Lower bounds from smaller clusters, for a negative biexciton with hole mass 1 and electron mass 1.25 in a plane

Five point charges move in a continuous plane, with H = Σ pᵢ²/2mᵢ + Σᵢ<ⱼ qᵢqⱼ/rᵢⱼ and ħ = 1. Particles 1 to 5 have charges −1, −1, −1, +1, +1 and masses 1.25, 1.25, 1.25, 1, 1. E is the bottom of the spectrum, at zero total momentum. No exclusion principle is imposed, as if identical particles were bosons or all had different internal states. Labels such as 14 name groups of particles. Bound E by splitting H.

Bounds are rounded outwards (lower ones down, upper ones up). Gaps, and percentages of them, come from the printed numbers.

If H is split into pieces, E is at least the sum of their ground energies. An attraction −g/r with kinetic energy νk²/2, where the momentum k is conjugate to the separation, has the ground energy −2g²/ν. An isolated pair has ν = 1/mᵢ + 1/mⱼ:
attracting pairs | g | ν | energy alone
14, 15, 24, 25, 34, 35 | 1 | 1.8 | −10/9

Drop the repulsions (12, 13, 23, 45) and divide each particle's kinetic energy equally among its attractions. Rounded down, the pairs get ν₁₄ = ν₁₅ = ν₂₄ = ν₂₅ = ν₃₄ = ν₃₅ = 11/15, so E ≥ −2[6 × 1/(11/15)] ≥ −16.3637. Tuning the shares was found to gain under 1%.

At zero total momentum p₁ can be eliminated, and any combination Σcₙpₙ with cⱼ − cᵢ = 1 (and c₁ = 0) is conjugate to the separation of i and j. A semidefinite program picks
k₁₄ = 0.592p₂ + 0.592p₃ + p₄ + 0.459p₅, ν₁₄ = 1.138
k₁₅ = 0.592p₂ + 0.592p₃ + 0.459p₄ + p₅, ν₁₅ = 1.138
k₂₄ = −0.592p₂ + 0.408p₄ − 0.133p₅, ν₂₄ = 1.138
k₂₅ = −0.592p₂ − 0.133p₄ + 0.408p₅, ν₂₅ = 1.138
k₃₄ = −0.592p₃ + 0.408p₄ − 0.133p₅, ν₃₄ = 1.138
k₃₅ = −0.592p₃ − 0.133p₄ + 0.408p₅, ν₃₅ = 1.138
To three decimals, Σνk² is 1.595p₂² + 1.595p₃² + 1.797p₄² + 1.797p₅² + 1.595p₂·p₃ + 1.595p₂·p₄ + 1.595p₂·p₅ + 1.595p₃·p₄ + 1.595p₃·p₅ + 1.595p₄·p₅, and twice the kinetic energy is 1.6p₂² + 1.6p₃² + 1.8p₄² + 1.8p₅² + 1.6p₂·p₃ + 1.6p₂·p₄ + 1.6p₂·p₅ + 1.6p₃·p₄ + 1.6p₃·p₅ + 1.6p₄·p₅. Unrounded, the latter minus the former is positive semidefinite. So E ≥ −2[6 × 1/1.138] ≥ −10.5449.

A triple can also keep part of a repulsion. Each takes a positive part of the kinetic form, which fixes its three ν (rounded here, with their shares of the isolated values; the rest of each is spent in triples that lack that pair). Its energy is at least inf (hφ)/φ for its Hamiltonian h and any φ > 0 (Barta). Here log φ is a polynomial of 255 terms in compactified distances, and Bernstein expansions verify the infimum. With optimized shares:
145 (and likewise 245, 345): potential −0.27/r₁₄ − 0.27/r₁₅ + (1/3)/r₄₅, with ν₁₄ = 0.4451 (25%), ν₁₅ = 0.4451 (25%), ν₄₅ = 0.0356 (1.8%). Its pair 14 alone would have −0.3276, and the triple is above −0.36289.
124 (and likewise 125, 134, 135, 234, 235): potential −0.365/r₁₄ − 0.365/r₂₄ + 0.5/r₁₂, with ν₁₄ = 0.5379 (30%), ν₂₄ = 0.5379 (30%), ν₁₂ = 0.0879 (5.5%). Its pair 14 alone would have −0.4954, and the triple is above −0.50079.
So E ≥ −3 × 0.36289 − 6 × 0.50079 ≥ −4.0935.

From above, 300 correlated Gaussians give E ≤ −2.7550, in ball arithmetic. Relative to that energy:
pieces | E ≥ | gap | seconds
pairs, equal shares | −16.3637 | 494% | –
pairs, mixed momenta | −10.5449 | 283% | 0.03
triples | −4.0935 | 49% | 100
Thus −4.0935 ≤ E ≤ −2.7550, from the row for triples. Triples close 83% of the gap that pairs leave.

The rest is uncertified. The triples' own trial energies add up to −4.0558, so up to about 2.8% of their gap comes from bounding them, and the rest from the splitting. With the repulsions dropped, the best triples would give about −10.1. In the Gaussian state the repulsion is 2.46 (12, 13, 23) and 1.00 (45), or 44% of the pairs' gap of 7.7899. Each triple's mean in that state exceeds its bound. The last column is the loss, relative to |E|, of the best splitting without that triple and its copies.
triple | mean | excess, over all copies | loss without it
145 (×3) | −0.22992 | 0.39891 | 34%
124 (×6) | −0.34422 | 0.93942 | 134%

The relaxations' optimal ⟨1/r⟩, beside the Gaussian state's:
pairs | coupling | pairs' optimum | triples' optimum | Gaussians
12, 13, 23 | +1 | dropped | 0.65 | 0.819
14, 15, 24, 25, 34, 35 | −1 | 3.51 | 1.8 | 1.49
45 | +1 | dropped | 0.75 | 1.00